Which solvable potential comes closest to the Debye-screened Cornell potential for charmonium?

In the continuum in three dimensions, H = −0.625∇² + V(r), in GeV and GeV⁻¹, for two quarks of mass 1.6, with V(r) = −0.5e^(−0.1r)/r + 2(1 − e^(−0.1r)). With n radial nodes, bound the levels (n = 0, ℓ = 1), (n = 1, ℓ = 0), (n = 1, ℓ = 1) and (n = 2, ℓ = 0) by pointwise comparison with solvable potentials. Errors, in brackets, are relative to the binding energy below V(∞) = 2.

Bounds are rounded outwards (lower ones down, upper ones up). Errors and the gap come from the printed numbers.

Let U be V plus the centrifugal term. If U − W ≥ c everywhere, min–max puts each level above c plus W's level, and U − W ≤ c puts it below. Each c is proved in interval arithmetic, for rounded parameters. Only some of the forms tried are listed. On each side the last is the best, leaving aside any that barely improves on a simpler one. Errors are measured from the middle of the node count's interval.

For n = 0, ℓ = 1, U = −0.5e^(−0.1r)/r + 2(1 − e^(−0.1r)) + 1.25/r², and a validated node count gives 0.74222 < E < 0.74223.
- The Coulomb form, W = 0.625[s(s − 1)/r² − b/r], has the level 0.625[−b²/(2n + 2s)²]. With s = 2 and b = 2.79: W = 1.25/r² − 1.74375/r and U − W ≥ 0.9757, tightest at r ≈ 2.9. Adding 0.625[−(2.79/4)²] ≈ −0.3041 gives E ≥ 0.671 (5.7%).
- The Pöschl–Teller form, W = 0.625[α²s(s − 1)/sinh²(αr) − α²b(b + 1) sech²(αr)], has the level 0.625[−α²(b − s − 2n)²] if b > s + 2n. With α = 0.23, s = 1.71 and b = 4.89: W = 0.04014118125/sinh²(0.23r) − 0.95226943125 sech²(0.23r) and U − W ≥ 1.06768, tightest at r ≈ 1.7 and 4.3. Adding 0.625[−(0.23·3.18)²] ≈ −0.33434 gives E ≥ 0.7333 (0.71%).
- From below, the search found no gain from moving s away from 2 in the Coulomb form.
- The oscillator form, W = 0.625[s(s − 1)/r² + b²r²], has the level 0.625[b(4n + 2s + 1)]. With s = 2 and b = 0.201: W = 1.25/r² + 0.025250625r² and U − W ≤ 0.1807, tightest at r ≈ 3.5. Adding 0.625[0.201·5] ≈ 0.6281 gives E ≤ 0.809 (5.3%).
- Pöschl–Teller, with α = 0.14, s = 2 and b = 12: W = 0.0245/sinh²(0.14r) − 1.911 sech²(0.14r) and U − W ≤ 2.0159, tightest at r ≈ 3.3. Adding 0.625[−(0.14·10)²] ≈ −1.2250 gives E ≤ 0.791 (3.9%).
- The trigonometric Rosen–Morse form, W = 0.625[s(s − 1)α²/sin²(αr) − bα cot(αr)], has the level 0.625[−b²/(2n + 2s)² + α²(n + s)²] inside a wall at π/α. With α = 0.28, s = 2.41 and b = 2.92: W = 0.1665069/sin²(0.28r) − 0.511 cot(0.28r) and U − W ≤ 0.69621, tightest at r ≈ 1.8 and 4.4. Adding 0.625[0.6748² − (2.92/4.82)²] ≈ 0.05522 gives E ≤ 0.7515 (0.74%).
- From above, the search found no gain from moving s away from 2 in the oscillator form.
The gap is 1.4%. This is how far the two best curves lie from U:
r | 1.2 | 2.1 | 3.2 | 4.6 | 6.3
probability inside r | 2% | 15% | 49% | 84% | 98%
Pöschl–Teller, below | 0.0265 | 0.0029 | 0.0048 | 0.0008 | 0.0351
trigonometric Rosen–Morse, above | 0.0400 | 0.0016 | 0.0041 | 0.0004 | 0.0450

For n = 1, ℓ = 0, U = −0.5e^(−0.1r)/r + 2(1 − e^(−0.1r)), and a validated node count gives 0.8711 < E < 0.8712.
- Coulomb, with s = 1 and b = 2.76: W = −1.725/r and U − W ≥ 0.969, tightest at r ≈ 2.9. Adding 0.625[−(2.76/4)²] ≈ −0.298 gives E ≥ 0.67 (18%).
- Pöschl–Teller, with α = 0.31, s = 0.72 and b = 4.24: W = −0.0121086/sinh²(0.31r) − 1.3344446 sech²(0.31r) and U − W ≥ 0.947, tightest at r ≈ 0.49 and 4.7. Adding 0.625[−(0.31·1.52)²] ≈ −0.1388 gives E ≥ 0.808 (5.6%).
- Oscillator, with s = 1 and b = 0.156: W = 0.01521r² and U − W ≤ 0.348, tightest at r ≈ 4.7. Adding 0.625[0.156·7] ≈ 0.683 gives E ≤ 1.04 (15%).
- Pöschl–Teller, with α = 0.12, s = 1 and b = 13.6: W = −1.78704 sech²(0.12r) and U − W ≤ 2.008, tightest at r ≈ 4.2 and ∞. Adding 0.625[−(0.12·10.6)²] ≈ −1.011 gives E ≤ 1.00 (11%).
- Trigonometric Rosen–Morse, with α = 0.33, s = 1.28 and b = 1.9: W = 0.0243936/sin²(0.33r) − 0.391875 cot(0.33r) and U − W ≤ 0.6716, tightest at r ≈ 0.73 and 5.2. Adding 0.625[0.7524² − (1.9/4.56)²] ≈ 0.2453 gives E ≤ 0.917 (4.1%).

For n = 1, ℓ = 1, U = −0.5e^(−0.1r)/r + 2(1 − e^(−0.1r)) + 1.25/r², and a validated node count gives 1.0884 < E < 1.0885.
- Coulomb, with s = 2 and b = 4.38: W = 1.25/r² − 2.7375/r and U − W ≥ 1.2593, tightest at r ≈ 4.1. Adding 0.625[−(4.38/6)²] ≈ −0.3331 gives E ≥ 0.926 (18%).
- Pöschl–Teller, with α = 0.17, s = 1.64 and b = 7.55: W = 0.0189584/sinh²(0.17r) − 1.16597953125 sech²(0.17r) and U − W ≥ 1.3497, tightest at r ≈ 1.7 and 6.8. Adding 0.625[−(0.17·3.91)²] ≈ −0.2761 gives E ≥ 1.073 (1.7%).
- Oscillator, with s = 2 and b = 0.13: W = 1.25/r² + 0.0105625r² and U − W ≤ 0.4768, tightest at r ≈ 5.9. Adding 0.625[0.13·9] ≈ 0.7313 gives E ≤ 1.209 (13%).
- Pöschl–Teller, with α = 0.11, s = 2 and b = 14.5: W = 0.015125/sinh²(0.11r) − 1.699671875 sech²(0.11r) and U − W ≤ 2.005, tightest at r ≈ 5.0 and ∞. Adding 0.625[−(0.11·10.5)²] ≈ −0.8338 gives E ≤ 1.172 (9.2%).
- Trigonometric Rosen–Morse, with α = 0.21, s = 2.61 and b = 3.93: W = 0.11582038125/sin²(0.21r) − 0.5158125 cot(0.21r) and U − W ≤ 0.9326, tightest at r ≈ 1.8 and 6.7. Adding 0.625[0.7581² − (3.93/7.22)²] ≈ 0.1740 gives E ≤ 1.107 (2.0%).

For n = 2, ℓ = 0, U = −0.5e^(−0.1r)/r + 2(1 − e^(−0.1r)), and a validated node count gives 1.1841 < E < 1.1842.
- Coulomb, with s = 1 and b = 4.34: W = −2.7125/r and U − W ≥ 1.2533, tightest at r ≈ 4.1. Adding 0.625[−(4.34/6)²] ≈ −0.3270 gives E ≥ 0.926 (32%).
- Pöschl–Teller, with α = 0.22, s = 0.69 and b = 6.74: W = −0.006470475/sinh²(0.22r) − 1.5780699 sech²(0.22r) and U − W ≥ 1.2378, tightest at r ≈ 0.51 and 7.0. Adding 0.625[−(0.22·2.05)²] ≈ −0.1271 gives E ≥ 1.110 (9.1%).
- Oscillator, with s = 1 and b = 0.111: W = 0.007700625r² and U − W ≤ 0.5941, tightest at r ≈ 7.0. Adding 0.625[0.111·11] ≈ 0.7631 gives E ≤ 1.358 (21%).
- Pöschl–Teller, with α = 0.097, s = 1 and b = 15.9: W = −1.58018274375 sech²(0.097r) and U − W ≤ 2.0036, tightest at r ≈ 6.3 and ∞. Adding 0.625[−(0.097·10.9)²] ≈ −0.6987 gives E ≤ 1.305 (15%).
- Trigonometric Rosen–Morse, with α = 0.22, s = 1.58 and b = 2.94: W = 0.0277211/sin²(0.22r) − 0.40425 cot(0.22r) and U − W ≤ 0.9672, tightest at r ≈ 0.95 and 8.1. Adding 0.625[0.7876² − (2.94/7.16)²] ≈ 0.2823 gives E ≤ 1.250 (8.1%).

By these comparisons, the step from (n = 0, ℓ = 1) up to (n = 1, ℓ = 0) is between 0.05 and 0.19, which proves their order.